Weighted clusters for the spin-1 bilinear-biquadratic model on the J₁–J₂ diamond lattice, J = (−1, −1), b = 2

Spins 1 sit on the infinite J₁–J₂ diamond lattice. Its 3D cell has two sites (A1, A2), and A2(1,0,0) is A2 shifted by (1,0,0) cells. Each cell's 16 bonds form two symmetry classes:
class 1, J₁ = −1: A1–A2, A1–A2(1,0,0), A1–A2(0,1,0), A1–A2(0,0,−1) (first neighbours, making a connected net)
class 2, J₂ = −1: A1–A1(1,0,0), A1–A1(0,1,0), A1–A1(0,0,1), A1–A1(1,−1,0), A1–A1(1,0,1), A1–A1(0,1,1), A2–A2(1,0,0), A2–A2(0,1,0), A2–A2(0,0,1), A2–A2(1,−1,0), A2–A2(1,0,1), A2–A2(0,1,1) (second neighbours, making separate nets)
H = Σ J [Sᵢ·Sⱼ + b (Sᵢ·Sⱼ)²] counts each bond once, with b = 2 and ħ = 1. Bound the ground-state energy per site, e.

Bounds are rounded outwards (lower ones down, upper ones up), and a tiny safety margin can shift even round values. Gaps and percentages come from the printed numbers.

Let c₁, c₂ be the means of ⟨S·S⟩ over each class and q₁, q₂ those of ⟨(S·S)²⟩ over each class. Then e = −2c₁ − 6c₂ − 4q₁ − 12q₂. One bond has S·S = −2, −1, 1 at total spin 0, 1, 2, with levels −6, −1, −3. Term by term, e ≥ −8 × 6 = −48.0000.

Any state bounds e from above. These repeat a unit along the given cell vectors, perhaps with commuting or disjoint gates on top, so that interval arithmetic can evaluate them on the infinite lattice.
optimized unit | repeated by | e ≤
two unentangled spins | (1,0,0) (0,1,0) (0,0,1) | −32 + 10⁻⁶
two 10-site clusters | (2,−1,1) (1,−1,−2) (0,2,0) | −32.1062
two 10-site clusters joined by six 3-site and one 2-site gate | (2,−1,1) (1,−1,−2) (0,2,0) | −32.1568

For Anderson's cluster bound, spread one cell's total couplings, −4 for c₁, −12 for c₂, −8 for q₁ and −24 for q₂, over the matching terms in a cluster, to make an operator W. Averaged over its symmetry copies, ⟨W⟩ = 2e in the ground state, so e ≥ λ/2 for its lowest eigenvalue λ. The weights can be tuned, and other terms added with weights that cancel over equivalent places, since neither changes that average. These are six of 40 clusters tried with tuned weights, each the best trade-off of bound and simplicity in its size range, except V, picked as a weaker contrast:
I, A1 with three of its 16 neighbours: A1, A2(1,0,0), A2(0,1,0), A2(0,0,−1)
II, A1 with four of its 16 neighbours: A1, A2, A2(1,0,0), A2(0,1,0), A2(0,0,−1)
III, a triangle with four of its 30 neighbours: A1, A2, A1(0,0,1), A1(−1,0,0), A1(0,−1,0), A1(1,0,1), A1(0,1,1)
IV, a tetrahedron with four of its 34 neighbours: A1, A2, A1(0,−1,0), A1(0,0,1), A1(−1,0,0), A1(1,−1,0), A1(1,0,1), A1(1,−1,1)
V, a class-2 tetrahedron with four of its 34 neighbours: A1, A1(1,0,0), A1(0,1,0), A1(0,0,−1), A2, A2(2,0,0), A2(0,2,0), A2(0,0,−2)
VI, a class-2 tetrahedron with six of its 34 neighbours: A1, A1(1,0,0), A1(0,1,0), A1(0,0,−1), A2(1,0,0), A2(0,1,0), A2(0,0,−1), A2(1,1,0), A2(1,0,−1), A2(0,1,−1)

The table has certified lower bounds on e, with the number of free weights in brackets. The gap is from a row's best bound to the best trial state's energy, relative to 10.8235, that state's depth below the infinite-temperature energy −64/3.
cluster | sites | bonds by class | equal weights | tuned weights | added pair terms | added four-site terms | gap | seconds
I | 4 | 3+3 | −37.3334 | none free | none free | none free | 48% | <0.1
II | 5 | 4+6 | −35.3118 | none free | none free | none free | 29% | <0.1
III | 7 | 4+11 | −34.6378 | −34.3594 (10) | none free | −34.3594 (15) | 20% | 0.5
IV | 8 | 4+15 | −34.6638 | −34.3502 (8) | none free | −34.3499 (16) | 20% | 1
V | 8 | 4+6 | −34.9867 | none free | none free | none free | 26% | <0.1
VI | 10 | 12+18 | −34.2186 | −34.0821 (2) | none free | not run | 18% | 6
On VI, tuned weights close 6.6% of the gap from −34.2186 and added pair terms none. The 7 sites of III beat the 8 of V by 0.6273.

Number the sites of VI from 1 to 10. Each row's terms share its weight evenly.
for | terms | equal weight | mean in a ground state of that W | tuned weight
c₁ | 1–5, 1–6, 1–7, 2–5, 2–8, 2–9, 3–6, 3–8, 3–10, 4–7, 4–9, 4–10 | −4 | −0.183 | −4
c₂ | 1–2, 1–3, 1–4, 2–3, 2–4, 3–4 | −4 | −0.409 | 1.4
c₂ | 5–6, 5–7, 5–8, 5–9, 6–7, 6–8, 6–10, 7–9, 7–10, 8–9, 8–10, 9–10 | −8 | −0.348 | −13.4
q₁ | 1–5, 1–6, 1–7, 2–5, 2–8, 2–9, 3–6, 3–8, 3–10, 4–7, 4–9, 4–10 | −8 | 2.124 | −8
q₂ | 1–2, 1–3, 1–4, 2–3, 2–4, 3–4 | −8 | 2.405 | 2.6
q₂ | 5–6, 5–7, 5–8, 5–9, 6–7, 6–8, 6–10, 7–9, 7–10, 8–9, 8–10, 9–10 | −16 | 2.335 | −26.6
Equal weights let q₂ be 2.335 on 5–6 but 2.405 on the equivalent 1–2. Tuning gives these two terms the weights −2.2 and 0.43, and both means become 2.296 in a mixture of the tuned W's lowest states. For total Sᶻ = 0, 1, 2, 3, 4, W's lowest levels are −68.1978, −68.1978, −68.1766, −67.7050, −67.6243, and no other sector goes below the least of them. With these rounded weights, interval Cholesky factorization proves W ≥ −68.1978, so e ≥ −34.0989. The table's −34.0821 comes from a separate certificate, with the weights tuned to seven decimals.

The best lower bound is the table's entry for VI with tuned weights, whose certificate isn't printed. So −34.0821 ≤ e ≤ −32.1568, which is 0.1568 to 2.0821 below the unentangled state's −32.
uncertified mean | optimum of cluster VI | best trial state | difference × coefficient in e
c₁ | −0.2497 | −0.0484 | −0.4026
c₂ | −0.3121 | −0.0326 | −1.6770
q₁ | 2.2254 | 2.0416 | 0.7352
q₂ | 2.2960 | 2.0236 | 3.2688
The last column adds up to 1.9244, which differs from cluster VI's gap of 1.9253 owing to rounding.

Retuning cluster IV, without added terms, at other values of b gives these bounds, beside its uncertified means:
b | e ≥ | c₁ | c₂ | q₁ | q₂
0.5 | −12.0001 | 1.00 | 1.00 | 1.00 | 1.00
1 | −16.0001 | 0.21 | 0.21 | 1.79 | 1.79
1.5 | −25.1648 | −0.27 | −0.30 | 2.27 | 2.30
2.5 | −43.5445 | −0.26 | −0.32 | 2.26 | 2.31
3 | −52.7425 | −0.26 | −0.32 | 2.26 | 2.31
4 | −71.1454 | −0.26 | −0.33 | 2.26 | 2.32
Used as a trial state at another b, the original ground state has energy e + (−2q₁ − 6q₂)(b − 2), which can't be below that row's bound. Since e ≤ −32.1568, b = 4 gives 2q₁ + 6q₂ ≤ (−71.1454 + 32.1568)/(−2) ≤ 19.495 and b = 1 gives 2q₁ + 6q₂ ≥ (−16.0001 + 32.1568)/1 ≥ 16.156.